Extended Bose–Hubbard model on the simple cubic lattice at fixed chemical potential: moment bootstrap

Each site of the infinite simple cubic lattice holds any number of bosons, n = b†b. A site has 6 neighbours.
H = −Σ_⟨ij⟩ (b_i†b_j + h.c.) + 3 Σ_⟨ij⟩ n_i n_j + 15 Σ n_i(n_i − 1) − 15 Σ n_i.
Bound e, the lowest energy per site over all particle numbers.

Bounds and proved ranges are rounded outwards (lower ends down, upper ends up). Gaps come from the rounded bounds.

For a first lower bound, dropping (b_i − b_j)†(b_i − b_j) ≥ 0 and n_i n_j ≥ 0 from every bond leaves 15n(n − 1) − 21n on each site. For n = 0, 1, 2, … this convex function starts 0, −21, −12, 27, so e ≥ −21.

Trial states give the upper bounds −7.83 from a mean-field product with ⟨n⟩ = 0.47 to 0.90 and |⟨b⟩| = 0.56 to 0.58; −7.95 from a product of clusters of 4 sites.

The bootstrap works with the moments of a large periodic lattice's ground state, which stays a ground state when averaged over the space group, complex conjugation and the global phase. Let 1 be a neighbour of site 0, and average over the choices. Then
e = −15⟨n⟩ + 15⟨b†²b²⟩ − 6⟨b₀†b₁⟩ + 9⟨n₀n₁⟩.
Minimizing this under constraints that the ground state obeys gives a lower bound. For any operators O, the matrix ⟨O†O′⟩ is positive (positivity), and ⟨[H, O]⟩ = 0 (stationarity). As no O can lower the energy, the matrix G(O, O′) = ½⟨O†[H, O′] + O′†[H, O]⟩ is positive too (stability). For example,
G(b, b) = 15⟨n⟩ − 30⟨b†²b²⟩ + 6⟨b₀†b₁⟩ − 18⟨n₀n₁⟩
G(b†, b†) = −15 + 63⟨n⟩ + 30⟨b†²b²⟩ − 6⟨b₀†b₁⟩ + 18⟨n₀n₁⟩
G(n, n) = 6⟨b₀†b₁⟩
G(b², b²) = −60⟨b†³b³⟩ + 12⟨b₀†²b₀b₁⟩ − 36⟨b₀†²b₁†b₀²b₁⟩
G(b†b², b†b²) = −15⟨b†²b²⟩ − 75⟨b†³b³⟩ − 30⟨b†⁴b⁴⟩ + 12⟨b₀†²b₀b₁⟩ − 18⟨b₀†²b₁†b₀²b₁⟩ + 6⟨b₀†³b₀²b₁⟩ − 18⟨b₀†³b₁†b₀³b₁⟩
G(b†², b†²) = 432⟨n⟩ + 360⟨b†²b²⟩ + 60⟨b†³b³⟩ − 24⟨b₀†b₁⟩ + 144⟨n₀n₁⟩ − 12⟨b₀†²b₀b₁⟩ + 36⟨b₀†²b₁†b₀²b₁⟩
G(b, b†b²) = −15⟨b†²b²⟩ − 30⟨b†³b³⟩ + 6⟨b₀†²b₀b₁⟩ − 18⟨b₀†²b₁†b₀²b₁⟩

The first rung is positivity for the operators 1, b₀², b₀³, and b, b† and n on site 0 and its 6 neighbours. Later rungs add stationarity and stability, which grow with the moments in use, and these groups of operators with their adjoints (not counting any that the first rung has):
hops (12 operators): b_i†b_j, n_j on bonds at site 0
far (36 operators): b within two steps
cubics (62 operators): b_i, n_i b_i, n_i b_j, b_i†b_j² on the hops' bonds
pairs (25 operators): b_i², b_i b_j there
quartics (37 operators): b_i†²b_i², b_i†²b_i b_j, n_i n_j there
integers: ⟨O†(n₀ − m)(n₀ − m − 1)O′⟩ is positive, for m = 0…3 and O of degree 2 or less
Each dual certificate is checked in interval arithmetic. Its residual is controlled by a priori bounds ⟨b†ᵏbᵏ⟩ ≤ 1.7, 1.2, 0.38, 0.21, … for k = 1, 2, …, which follow from G(bᵏ, bᵏ) ≥ 0.

Each row keeps the earlier constraints. Where there was a choice, the first column shows the gap that each candidate would leave, and the best was taken. Gaps to −7.95 are relative to the size of the best trial state's hopping energy, which is 2.33.
gap if added | added | moments | largest matrix | e ≥ | gap | seconds (other candidates excluded)
– | first rung | 9 | 8 | −12.51 | 196% | 0.04
– | stationarity and stability | 23 | 8 | −12.51 | 196% | 0.03
hops 84%, far 196%, cubics 73%, pairs 196%, quartics 194%, integers 195% | cubics | 61 | 38 | −9.66 | 73% | 0.1
hops 55%, far 70%, pairs 70%, quartics 57%, integers 73% | hops | 100 | 38 | −9.22 | 55% | 0.2
far 53%, pairs 52%, quartics 43%, integers 53% | quartics | 511 | 57 | −8.95 | 43% | 3
far 40%, pairs 42%, integers 39% | integers | 511 | 57 | −8.87 | 39% | 3
far 36%, pairs 38% | far | 774 | 57 | −8.78 | 36% | 7
– | pairs | 774 | 57 | −8.77 | 35% | 7
The last rung has 43 stationarity equations. Its gap is 60% without stability, 52% without quartics, 51% without hops, 39% without integers, 39% without cubics, 38% without far, 36% without pairs and still 35% without stationarity.

Some optimal moments of the first and last rungs follow. They are uncertified, and quantities at an optimum use their unrounded values. Extremizing a moment on the last rung, with the energy held below the best trial state's, proves a range for it. A dash marks a first-rung moment that isn't in e, or a range that wasn't calculated.
moment | first rung | last rung | proved range
⟨n⟩ | 0.83 | 0.69 | 0.50 to 0.86
⟨b†²b²⟩ | 0.000 | 0.043 | −0.001 to 0.085
⟨b₀†b₁⟩ | 0.83 | 0.39 | 0.08 to 0.49
⟨n₀n₁⟩ | 0.556 | 0.359 | –
⟨b†³b³⟩ | – | 0.001 | –
At the last optimum, G(b, b†b²)² ≤ G(b, b) G(b†b², b†b²) reads 0.325² ≤ 4.88 × 0.247. The density is strictly between 0 and 1, which excludes a Mott insulator of integer filling. In all, −8.77 ≤ e ≤ −7.95.

With stationarity, stability, cubics, hops and quartics added, at other chemical potentials:
coefficient of Σ n | e ≥ | trial state's e | ⟨n⟩
0 | −1.10 | −0.72 | 0.14 to 0.49
−15/2 | −4.42 | −3.81 | 0.38 to 0.67
−45/2 | −15.00 | −14.02 | 0.69 to 1.03
−30 | −22.07 | −21.42 | 0.87 to 1.12